Three proposed lower bounds for masses 3/2, 1 and 4 and charges −1, −1/2 and 8

In the 3D continuum (ħ = 1), three particles with masses 3/2, 1 and 4 and charges −1, −1/2 and 8 have
H = p₁²/3 + p₂²/2 + p₃²/8 + 1/(2r₁₂) − 8/r₁₃ − 4/r₂₃.
E is the bottom of the spectrum at zero total momentum.
Test these claims.
(a) With reduced masses 12/11 and 0.8, the cross term p₁·p₂ vanishes for s orbitals and the repulsion is positive, so E ≥ −384/11 − 6.4.
(b) p₃² = (p₁ + p₂)² ≤ 2p₁² + 2p₂² decouples the particles, with masses 6/7 and 2/3. Dropping the repulsion, E ≥ −(6/7)·8²/2 − (2/3)·4²/2.
(c) Particle 1 has at least −384/11, and screens particle 2's attraction from 4 to 7/2, so E ≥ −384/11 − 0.8·(7/2)²/2.

Final and intermediate bounds are rounded outwards (lower ones down, upper ones up) unless marked otherwise, with their coefficients rounded in the safe direction and the masses around a fixed centre up. The gap comes from the printed bounds.

1. A trial state. Any state's mean energy bounds E from above. Put r₁₂ = x + y, r₁₃ = x + z, r₂₃ = y + z, with volume r₁₂r₁₃r₂₃ dx dy dz. For the weight exp(−αx − βy − γz), let Π = αβγ. In units of 1/Π³, the overlap (the integral of 1) is 2(α + β + γ)(αβ + αγ + βγ) − 4Π, and the integral of 1/r₁₂ is 2α²β² + (α + β + γ)Π. By parts, ψ = e^(−F) has ⟨p²⟩ = ⟨∇²F⟩/2. Take ψ = exp(−r₁₂/2 − 7r₁₃ − 2r₂₃).
ψ² has (α, β, γ) = (15, 5, 18), Π = 1350 and overlap 2·38·435 − 4·1350 = 27660. 1/r₁₂ gives 2·75² + 51300 = 62550, 1/r₁₃ gives 2·270² + 51300 = 197100 and 1/r₂₃ gives 2·90² + 51300 = 67500.
Then p₁² gives (1/2)·62550 + 7·197100 = 1410975, p₂² gives (1/2)·62550 + 2·67500 = 166275 and p₃² gives 7·197100 + 2·67500 = 1514700. The kinetic energy is (1/3)·1410975 + (1/2)·166275 + (1/8)·1514700 = 742800 and the net attraction is −(1/2)·62550 + 8·197100 + 4·67500 = 1815525.
Multiplying the exponents by λ gives ⟨H⟩ ≤ 26.8547λ² − 65.6372λ. At λ ≈ 1.222, E ≤ −65.6372²/(4·26.8547) ≤ −40.106.

2. A bound that holds. Since p₃² = (p₁ + p₂)² = p₁²/2 − p₂² + 2((1/2)p₁ + p₂)², the kinetic energy is at least that of masses 1.27 and 4/3 around a fixed centre. Without 1/(2r₁₂) the ground state is exp(−10.16r₁₃ − 16r₂₃/3), at −40.64 − 32/3 = −3848/75, and the next level is 8 higher. The bare ground state has ⟨r₁₂⟩ = 3/20.32 + 3/(32/3) − (3·10.16² + 7·10.16·(16/3) + 3·(16/3)²)/(2·(1162/75)³) ≤ 0.3248, so by Cauchy–Schwarz 1/(2r₁₂) is at least (1/2)/0.3248 times its projector. That lifts this one state and leaves the next level where it is.
E ≥ −3848/75 + min((1/2)/0.3248, 8) ≥ −49.768.

3. The claims.
(a) comes to about −41.309, which the bounds here don't decide. The argument fails. The term (1/4)p₁·p₂ takes both signs, and a correlated state can make it negative.
(b) comes to −32.762 (rounded down), and is false: the trial state lies at least 7.344 below it. That raises the kinetic energy, where a lower bound has to lower it.
(c) comes to −39.810 (rounded down), and is false: the trial state lies at least 0.296 below it. By Newton's theorem 1/(2r₂₃) is the most that a spherical cloud can repel, so this is an upper bound.

Result: −49.768 ≤ E ≤ −40.106. The gap is 24.1% of the trial state's total binding, 40.106.